A random-field ferromagnet on the square lattice, repeating every 30 sites

The infinite square lattice consists of the integer points (x, y), with metric R² = x² + y². Spins σ = ±1 have H = −Σ J σσ′ − Σ η σ, with bonds on the pairs at R² = 1. The couplings have periods (6,0) and (0,5). Counting x from 0 along each row, the rows y = 0 to 4 of a cell are abcdef, ghijkl, mnopqr, stuvwx, yzABCD. Two letters name a bond, which may cross into the next cell. Unless listed, J = 1 and η = 0.

Sample 1: η = −1 on a; η = 1 on i, A; η = −2 on b, c; η = 2 on r, z; η = −3 on j, y; η = 3 on e, n; η = −4 on f, t; η = 4 on d.
Sample 2: η = −1 on l, o, p, D; η = 1 on u; η = −2 on a, d, e, A; η = 2 on B; η = −3 on q, w; η = 4 on k, m.
Sample 3: η = −1 on h, j, k, D; η = 1 on w; η = 2 on o, v; η = −3 on b, f, l; η = 3 on m, t; η = −4 on e, s, C.
Sample 4: η = −1 on d, e, n, z; η = 1 on j, v, D; η = −2 on i, w; η = 2 on q, u; η = −3 on c, f; η = −4 on h, r, C; η = 4 on a, g, o, s, B.

Bound each sample's ground-state energy per cell, E₀, over all configurations of the infinite lattice.

Per cell, E = −S + 2W, where S is the sum of the strengths |J| and |η|, and W is that sum over the broken (positive) terms. A path of bonds between opposite fields, written [a…b], must break a bond or an end's field. If such paths are weighted so that those through each term add to at most its strength, their total weight is at most W. Those tried here repeat no letter and have at most 6 terms.

Sample 1 has S = 95. Its shortest candidates have 3 terms ([bz], [cA], [cd], [ci], [dj], [ef], [ij], [nt], [tz], [yz]), and the best weights give W ≥ 8. Breaking cd, cA, dj, ef, nt, i, z in every cell (a single letter is a field) would pay for these, but gives [bhn] no break. Allowing up to 4, 5 terms (29, 97 candidates) gives 11, 15.
The certificate puts weight 1 on [bz], [cd], [dj], [ef], [ij], [nt], [tz], [bhn], [ekj], [flr], [yzA], [agmn], [cABd], [eCDf], [rmst]. So E₀ ≥ −95 + 2·15 = −65.
Setting σ = +1 only on d, e breaks cd, dj, dB, ef, ek, eC, i, n, r, z, A, so W = 15 and E₀ = −65. The shortest paths proved 53% of W.

Sample 2 has S = 89. Its shortest candidates have 3 terms ([AB], [dB], [ek], [kl], [kq], [ou], [uA]), and the best weights give W ≥ 6. Breaking dB, ek, kl, kq, AB, u in every cell would pay for these, but gives [agm] no break. Allowing up to 4, 5 terms (26, 72 candidates) gives 10, 11.
The certificate puts weight 1 on [dB], [ek], [kq], [kl], [uA], [AB], [agm], [kjp], [mno], [mrq], [aysm]. So E₀ ≥ −89 + 2·11 = −67.
Setting σ = +1 only on k, m breaks ek, gm, jk, kl, kq, mn, mr, ms, u, B, so W = 11 and E₀ = −67. The shortest paths proved 55% of W.

Sample 3 has S = 96. Its shortest candidates have 3 terms ([ms], [st], [wC]), and the best weights give W ≥ 3. Breaking ms, st, wC in every cell would pay for these, but gives [bzt] no break. Allowing up to 4, 5 terms (21, 76 candidates) gives 10, 11.
The certificate puts weight 1 on [ms], [st], [wC], [bzt], [hnt], [jpo], [lrm], [lgm], [vBC], [bcio], [kqpv]. So E₀ ≥ −96 + 2·11 = −74.
Setting σ = −1 on the whole cell breaks m, o, t, v, w, so W = 11 and E₀ = −74. The shortest paths proved 27% of W.

Sample 4 has S = 113. Its shortest candidates have 3 terms ([BC], [CD], [af], [dB], [dj], [fD], [gh], [ij], [io], [no], [qr], [qw], [vw]), and the best weights give W ≥ 11. Breaking af, gh, io, no, qr, qw, vw, BC, d, j, D in every cell would pay for these, but gives [ayz] no break. Allowing up to 4, 5, 6 terms (66, 204, 591 candidates) gives 18, 21, 22.
The certificate puts weight 1 on [af], [dj], [fD], [gh], [io], [qr], [BC], [ayz], [abh], [cAu], [cdB], [ekq], [flg], [hno], [ntu], [rxs], [rms], [wvB], [ijpo], [syDC], [vpqw], [cbzAB]. So E₀ ≥ −113 + 2·22 = −69.
Setting σ = −1 only on c, d, e, f, h, i, j, k, l, q, r, w, x, C, D breaks af, bc, bh, cA, dB, gh, gl, hn, io, jp, mr, pq, sx, vw, yD, BC, j, n, q, z, D, so W = 22 and E₀ = −69. The shortest paths proved 50% of W.

All this took 2 s.